Searching for the best lower bound from a fixed number of operators: 5 electrons in 5 orbitals of the pentadienyl radical with its C3–C4–C5–H11 dihedral at 85°

The pentadienyl radical (C₅H₇, SMILES C=C[CH]C=C, with its heavy atoms numbered from the left), turned about its C4–C5 bond so that the dihedral C3–C4–C5–H11 is 85° (from 0°). Bond lengths in Å: C3–C4 1.40; C4–C5 1.35. We keep 5 electrons in 5 localized ROHF/6-31G orbitals of the doublet, and freeze the other 32. Filled in the mean field: 1 = σ(C4–C5), 2 = π(C3–C4). Half filled: 3 = p(C5). Empty: 4 = π*(C3–C4), 5 = σ*(C4–C5).

Let a_p and b_p remove an up and a down electron from orbital p, and E_pq = a_p†a_q + b_p†b_q. Then H = Σ h_pq E_pq + ½ Σ (pq|rs) (E_pq E_rs − δ_qr E_ps) is defined by these rounded integrals, with h_pq = h_qp and (pq|rs) = (qp|rs) = (rs|pq). Any others are set to zero. That can drop small repulsion integrals. With that and the rounding, this H is only a model of the active space. Energies are in millihartree.
h11 = −2798, h22 = −1768, h33 = −1804, h44 = −1543, h55 = −1533, h13 = 16, h15 = −43, h23 = −18, h24 = 255, h34 = −7, h35 = −1
(11|11) = 754, (11|22) = 366, (11|33) = 484, (11|44) = 404, (11|55) = 678, (22|22) = 428, (22|33) = 256, (22|44) = 445, (22|55) = 365, (33|33) = 535, (33|44) = 272, (33|55) = 478, (44|44) = 485, (44|55) = 406, (55|55) = 663
(12|12) = 19, (13|13) = 39, (14|14) = 22, (15|15) = 148, (23|23) = 2, (24|24) = 132, (25|25) = 12, (34|34) = 2, (35|35) = 29, (45|45) = 22
(11|15) = 4, (11|23) = 8, (11|24) = −116, (11|34) = 6, (11|35) = −2, (22|13) = −8, (22|15) = 65, (22|23) = −4, (22|24) = 3, (22|34) = −5, (22|35) = 2, (33|15) = −93, (33|23) = 9, (33|24) = −45, (33|34) = 10, (33|35) = −3, (44|13) = −5, (44|15) = 79, (44|23) = −4, (44|24) = −4, (44|34) = −5, (55|15) = 6, (55|23) = 7, (55|24) = −113, (55|34) = 6, (55|35) = −2
(12|13) = 2, (12|14) = −19, (12|25) = 13, (12|45) = −18, (13|24) = −7, (13|35) = −30, (13|45) = −2, (14|25) = −15, (14|45) = 20, (15|23) = −3, (15|24) = −37, (15|34) = −4, (23|24) = −5, (24|34) = −5, (25|45) = −15

E₀ is the lowest energy of this finite-basis H for 5 electrons with total spin 1/2. ⟨H⟩ is linear in the moments γ_pq = ⟨E_pq⟩ and Γ(pq|rs) = ⟨E_pq E_rs⟩ − δ_qr γ_ps, the spin-free one- and two-electron reduced density matrices (RDMs). As H is real, we can take the state to be real, with γ_pq = γ_qp and Γ(pq|rs) = Γ(rs|pq) = Γ(qp|sr). Minimizing ⟨H⟩ over all values of the moments that meet a chosen set of necessary conditions is a semidefinite program, and gives a lower bound (the variational 2-RDM method, or bootstrap).

Our operators are the excitations E_pq, the triplet excitations M_pq = √6 b_p†a_q, the singlet pairs S_pq = b_q a_p + b_p a_q, the triplet pairs T_pq = √6 a_q a_p, the hole pairs S† and T†, and c_p = √2 a_p and c†. The square roots only clear fractions. Averaging a state over all directions of its spin leaves γ and Γ unchanged, so we always do so, for trial states too. Then γ and Γ determine the averages of our operators' products, through ⟨a_p†a_q⟩ = γ_pq/2, ⟨a_p†b_r†b_s a_q⟩ = [2Γ(pq|rs) + Γ(ps|rq)]/6 and ⟨a_p†a_r†a_s a_q⟩ = [Γ(pq|rs) − Γ(ps|rq)]/6, and the same with a and b exchanged.

The N-representability conditions that we impose are:
- Sum rules, two for the number of electrons and one for the total spin: Σ γ_pp = 5, Σ_r Γ(pq|rr) = 4γ_pq and Σ Γ(pq|qp) = −4.
- The square O†O has ⟨O†O⟩ ≥ 0 for every real combination O of the operators in a chosen basis, so that their moment matrix ⟨A†B⟩ is positive semidefinite. It has a block for each type of operator, and the constant 1 counts as type E. Complete blocks give the P (S, T), Q (S†, T†) and G (E, M) conditions.

For a cubic operator O, the three-body terms cancel in the anticommutator {O†, O} = O†O + OO†, which we take as its square. So ⟨{O†, O}⟩ ≥ 0 is one more condition on the same moments (Erdahl). Cubic operators in the basis get blocks of their own, with entries ⟨{A†, B}⟩. The blocks Ec and Ma hold the products E_pq c_r (spin 1/2) and M_pq a_r (spin 3/2), and if complete they give the T2 condition. Sc and Ta hold S_pq c_r (spin 1/2) and T_pq a_r (spin 3/2), and give T1. Not all are independent, as S_pq c_r + S_qr c_p + S_rp c_q = 0.

This H is small enough to diagonalize, so we do that first. To make a trial state, we take the main kets of the exact lowest state, and optimize and round their amplitudes. This trial state, which we don't normalize, gives an upper bound. In its kets, pq creates the singlet pair a_p†b_q† + a_q†b_p†, pp creates a_p†b_p†, and a lone p creates a_p†.
ψ = 500|11 22 3⟩ − 92|11 44 3⟩ − 30|22 55 3⟩ + 14|13 22 5⟩ − 7|12 45 3⟩ + 7|15 22 3⟩ + 6|44 55 3⟩ − 5|11 33 4⟩ − 5|22 44 3⟩ − 4|11 44 2⟩ + 3|15 24 3⟩ − 3|24 33 1⟩ − 2|11 55 3⟩ − 2|13 44 5⟩
Its energy is U ≈ −6926.113, and its correlation energy, counted from its first ket, is 37. The orbitals hold 1.99, 1.93, 1.00, 0.07 and 0.01 electrons. By the gap we mean U minus the lower bound, and by a gain or loss a rise or fall of the lower bound. We also use E₀ to judge our progress and decide when to stop.

We start with every linear and quadratic operator in the basis. The bound is then −6929.27.

We may add 9 operators, and want the smallest gap. We first choose them greedily. At each step we look for single operators or small groups that would rule out the current minimizer, and shortlist them, mainly by cheap estimates that use ψ. We try each candidate by solving again, and keep the one that raises the bound most per operator. Those that we show or work through are picked afterwards: the winner, and a sample that favours large gains and violations. Choices are made before rounding, and ties or very near ties are broken arbitrarily. Gains, losses and computed bounds follow from the rounded gaps, so a very small gain or loss shows as zero. Moments, matrix entries, weights and other diagnostics are each rounded from unrounded values, so they can disagree in the last digits, or show as zero when small. Numbers are computed in floating point unless they are called proved. Proved bounds are rounded outwards, and the windows between them come from the printed numbers, as do percentages. By the minimizer we mean the optimal moments, taken near their analytic centre if they aren't unique.

If a square averages to −v at the minimizer, forcing it up to zero should raise the bound by about kv²/2, where k is its stiffness. A new operator often gains more than that, since it allows other squares too. One extra solve gives the stiffness of every square: 1/k = gᵀ(∇²Φ)⁻¹g, where g is the gradient of that average with respect to the independent moments, and Φ = −μ Σ log det is the interior-point solver's barrier, summed over the blocks and scalar inequalities, at the central path's point with μ = gap/200.

Step 1. The gap is 3.16. We try 23 candidates, and show 11.
(a) The minimizer has Γ(23|32) = −0.981 (−0.967 in ψ; coefficient 2 in ⟨H⟩). For A = S23c4,
⟨{A†, A}⟩ = 4 − 2γ22 − 2γ33 − 2γ44 + 2Γ(22|33) + Γ(22|44) + 2Γ(23|32) + Γ(33|44) = −0.029
So O = A has ⟨{O†, O}⟩ = −0.029, against 0.0015 in ψ.
Adding S23c4 would give the enlarged matrix the lowest eigenvalue −0.029, whose eigenvector's square has stiffness 48, which suggests a gain of 0.02. It gains 0.01. The new minimizer satisfies this square mainly by moving Γ(23|32) from −0.981 to −0.966.
(b) The minimizer has Γ(55|55) = 0.012 (0.007 in ψ) and Γ(13|35) = 0.078 (0.044 in ψ; coefficient −60 in ⟨H⟩). For A = M51a5 and B = M33a5,
⟨{A†, A}⟩ = 3γ55 − Γ(11|55) − 2Γ(15|51) − 3Γ(55|55) = 0.000
⟨{A†, B}⟩ = −2Γ(13|35) − Γ(15|33) = −0.16, ⟨{B†, B}⟩ = 3γ33 − 3Γ(33|33) − Γ(33|55) − 2Γ(35|53) = 3.00
So O = A + 0.05B has ⟨{O†, O}⟩ = −0.0085, against 0.0056 in ψ.
Adding M33a5 and M51a5 would give eigenvalue −0.0080 and stiffness 16000, so we expect 0.51. They gain 0.41, though neither helps alone.
Gains from other candidates: E32c4 → 0.01; M11a3 → 0.01; M11a5 and M31a3 → 0.36; M31a5 → 0.02; M43a4 → 0.01; M53a5 → 0.01; S14c5 → 0.01; S23c4 and S24c3 → 0.03; T13a5 → 0.02.
We keep M33a5 and M51a5.

The dual solution is a certificate: it writes ⟨H⟩ as the bound plus nonnegative terms, such as weighted squares. A term's slack is its value in ψ, so the slacks add up to the gap and show where the bound, or ψ, falls short. In a tight certificate, an operator's square can therefore have a large weight only if the operator nearly annihilates ψ. A certificate's split into squares isn't unique, so squares that we quote in different places can come from different splits.

Step 2. The gap is 2.751. We try 42 candidates, and show 7.
Slack in each block or other part of the certificate, leaving out any that rounds to zero: E 1.16, M 0.69, S 0.26, S† 0.20, T 0.03, T† 0.03, Ma 0.38.
Terms with most slack, taking at most one from each block: the square of E12 + 0.67 E45 − 0.34 E21 − 0.32 E54 + … with weight 56 has 0.6; the square of M51a5 + 0.05 M33a5 with weight 73 has 0.38.
(a) The minimizer has Γ(55|55) = 0.0094 (0.0072 in ψ) and Γ(13|35) = 0.070 (0.044 in ψ; coefficient −60 in ⟨H⟩). For A = M51a5, B = M42a5 and C = M33a5,
⟨{A†, A}⟩ = 3γ55 − Γ(11|55) − 2Γ(15|51) − 3Γ(55|55) = 0.0065
⟨{A†, B}⟩ = −2Γ(12|45) − Γ(15|42) = −0.026, ⟨{B†, B}⟩ = 3γ44 − 2Γ(22|44) + Γ(22|55) − Γ(24|42) − Γ(25|52) − 2Γ(44|55) − Γ(45|54) = 0.22
⟨{A†, C}⟩ = −2Γ(13|35) − Γ(15|33) = −0.140, ⟨{B†, C}⟩ = −2Γ(23|34) − Γ(24|33) = −0.03, ⟨{C†, C}⟩ = 3γ33 − 3Γ(33|33) − Γ(33|55) − 2Γ(35|53) = 3.00
So O = A + 0.1B + 0.05C has ⟨{O†, O}⟩ = −0.0033, against 0.0039 in ψ.
Adding M42a5 would give eigenvalue −0.0033 and stiffness 49000, so we expect 0.27. It gains 0.232.
(b) The minimizer has Γ(34|43) = −0.020 (−0.034 in ψ; coefficient 2 in ⟨H⟩). For A = M43a4,
⟨{A†, A}⟩ = 3γ44 − Γ(33|44) − 2Γ(34|43) − 3Γ(44|44) = −0.029
So O = A has ⟨{O†, O}⟩ = −0.029, against 0.0041 in ψ.
Adding M43a4 would give eigenvalue −0.029 and stiffness 46, so we expect 0.019. It gains 0.012. The new minimizer satisfies this square mainly by moving Γ(34|43) from −0.020 to −0.034.
Gains from other candidates: E25c1 → 0.020; M24a5 → 0.153; M41a4 → 0.053; S55c1 → 0.178; T12a4 → 0.010.
We keep M42a5, which takes two electrons from π(C3–C4) and σ*(C4–C5) and puts one into π*(C3–C4). The new certificate has M42a5 in the square of M51a5 + 0.1 M42a5 + 0.05 M33a5, with weight 88, and its cross terms with M42a5 supply −18 of the coefficient −74 of Γ(15|42) in ⟨H⟩.

Step 3. The gap is 2.519. We try 45 candidates, and show 7.
(a) The minimizer has Γ(34|43) = −0.012 (−0.034 in ψ; coefficient 2 in ⟨H⟩). For A = T23a4,
⟨{A†, A}⟩ = 6 − 3γ22 − 3γ33 − 3γ44 + Γ(22|33) + Γ(22|44) − Γ(23|32) − Γ(24|42) + Γ(33|44) − Γ(34|43) = −0.0028
So O = A has ⟨{O†, O}⟩ = −0.0028, against 0.0015 in ψ.
Adding T23a4 would give eigenvalue −0.0028 and stiffness 5600, so we expect 0.022. It gains 0.028.
(b) The minimizer has γ55 = 0.0114 (0.0096 in ψ) and Γ(11|55) = 0.0014 (0.0024 in ψ). For A = S55c1,
⟨{A†, A}⟩ = 8 − 4γ11 − 8γ55 + 4Γ(11|55) + 4Γ(55|55) = −0.0052
So O = A has ⟨{O†, O}⟩ = −0.0052, against 0.0012 in ψ.
Adding S55c1 would give eigenvalue −0.0052 and stiffness 39000, so we expect 0.53. It gains 0.351.
Gains from other candidates: M41a4 → 0.081; M43a4 → 0.028; S23c4 → 0.019; T12a4 → 0.015; T14a5 → 0.013.
We keep S55c1, which takes three electrons from σ(C4–C5) and σ*(C4–C5).

In tables, O combines the new operators, and perhaps some already in the basis, so that its square has a negative average at the minimizer.

Steps 4 to 7, showing only what we keep:
step | gap | add | O | ⟨{O†, O}⟩ | in ψ | gain
4 | 2.168 | S22c1, S44c1 | S55c1 − 0.5 S44c1 − 0.1 S22c1 | −0.0084 | 0.0053 | 0.342
5 | 1.826 | S45c2 | S45c2 − 0.1 S44c1 | −0.0025 | 0.0013 | 0.116
6 | 1.710 | T23a4 | T23a4 | −0.0037 | 0.0015 | 0.057
7 | 1.653 | M24a5 | M51a5 + 0.2 M42a5 + 0.045 M33a5 − 0.02 M24a5 | −0.00032 | 0.0030 | 0.042

With 9 operators added, the bound is −6927.724 and the gap is 1.611.

Later choices can make earlier ones redundant, so we next try swaps. We take out each of the added operators in turn, try up to 20 likely others in its place, and list the best of them. For up to seven rounds we make the best swap, unless it gains very little. After the first round, a table may show only the best swap and a random sample of the others.

Swap 1. The gap is 1.611.
Slack by part: E 0.42, M 0.36, S 0.11, S† 0.05, Ma 0.54, Sc 0.09, Ta 0.04.
Terms with most slack: the square of M51a5 + 0.18 M42a5 + 0.05 M33a5 + … with weight 174 has 0.54; the square of E24 + 0.78 E22 + 0.77 E44 − 1.03 + … with weight 132 has 0.19; the square of M15 − 0.26 M24 − 0.1 M11 + 0.07 M42 + … with weight 137 has 0.19.
take out | gap without it | put in | gap then
M24a5 | 1.653 | S14c2 | 1.612
M33a5 | 2.830 | T13a5 | 2.698
M42a5 | 1.830 | M52a4 | 1.750
M51a5 | 2.926 | T13a5 | 2.820
S22c1 | 1.996 | M52a4 | 1.879
S44c1 | 2.023 | M52a4 | 1.876
S45c2 | 1.677 | M44a5 | 1.644
S55c1 | 2.425 | M52a4 | 2.299
T23a4 | 1.666 | S14c2 | 1.621
These swaps would gain very little, if anything, so we stop.

A greedy search favours the blocks that it has already opened. So for each block that lacks more than 5 operators at the start, we also try filling it first, and using the others only once it stops gaining. In both stages we undo any last steps that gain little per operator. These are the operators picked, with the gap after each:
Block Ec first: E31c1, E31c5, E35c1 and E35c5 → 2.805; E32c4 → 2.778; E34c2 → 2.409; E25c1 → 2.350; E41c5 → 2.248; E14c5 → 2.140.
Block Ma first: M33a5 and M51a5 → 2.751; M42a5 → 2.519; M41a4 → 2.438; M11a4, M12a5, M21a5 and M22a4 → 2.172; M24a5 → 2.099.
Block Sc first: S11c5 and S44c5 → 2.960; S11c3, S13c5, S35c1 and S55c3 → 2.597; S24c3 and S34c2 → 2.227; S55c1 → 2.139.
Block Ta first: we find no operator or small group in it that is worth adding.
We also try a beam search, with a tighter shortlist. It extends each basis by only its most promising candidates, and keeps the best four such bases of each size, counting those with equal gaps as one. It picks these, with the gap after each: M11a5 and M31a3 → 2.798; M21a4 → 2.564; S11c5 and S22c5 → 1.775; M41a2 → 1.630; M22a5 → 1.558; M53a5 → 1.504; T23a4 → 1.433.

We can also work downwards, by completing blocks and then repeatedly dropping the new operators that the certificate needs least, until few enough are left:
blocks completed | new operators | gap with them all | left after pruning | gap
Ec | 125 | 0.227 | E11c3, E13c1, E23c2, E25c1, E41c5, E43c4, E53c1, E53c5, E55c3 | 2.711
Ma | 50 | 1.243 | M11a5, M12a4, M21a4, M22a3, M31a3, M33a5, M43a4, M51a5, M52a4 | 1.909
Sc | 50 | 0.473 | S11c3, S11c5, S13c5, S23c4, S34c2, S35c1, S44c5, S55c1, S55c3 | 2.139
We also try completing block Ta, but even that doesn't beat the greedy choice, so we don't prune it.

The best choice that we kept is M11a5, M21a4, M22a5, M31a3, M41a2, M53a5, S11c5, S22c5 and T23a4, with a gap of 1.433 against the greedy 1.611. It has 1 operator in common with the greedy choice.

Completing every cubic block would leave a gap of 0.216.

The sum-of-squares certificate for the conditions that we chose, rounded to rational numbers and verified in exact arithmetic, proves E₀ ≥ −6927.547. These are some of its main squares:
weight | operator | slack
534 | E15 + 0.26 E44 + 0.24 E22 − 0.7 + … | 0.10
190 | M15 − 0.16 M24 − 0.06 M51 − 0.05 M44 + … | 0.18
153 | E24 + 0.58 E22 + 0.57 E44 − 0.58 + … | 0.15
94 | E22 + E44 + 0.27 E11 − 2.53 + … | 0.04
155 | M11a5 + 0.24 M21a4 + 0.14 M53a5 − 0.05 M22a5 + … | 0.46
18 | M22a5 − 0.34 M21a4 + 0.04 M41a2 + … | 0.02
Since E24 puts an electron into the nearly full π(C3–C4), it nearly annihilates ψ, and its square averages to only 0.067 there.
The sum E22 + E44 counts the electrons in π(C3–C4) and π*(C3–C4) together, and that number fluctuates much less than its parts: its variance is 0.0006 in ψ, against 0.13 for E22 alone.
To see why M21a4 and M41a2 go together, note that M21a4|11 44 3⟩ = −M41a2|11 22 3⟩. These kets have amplitudes −92 and 500 in ψ, so they cancel in M21a4 − 0.18 M41a2. Its square averages to 0.023 in ψ, against 0.22 for M21a4 alone.

With the trial state, we have proved −6927.547 ≤ E₀ ≤ −6926.113, a window of 1.434, or 3.9% of ψ's correlation energy. Our earlier diagonalization gave E₀ ≈ −6926.177, so the lower bound is off by 1.370 and the upper by 0.064.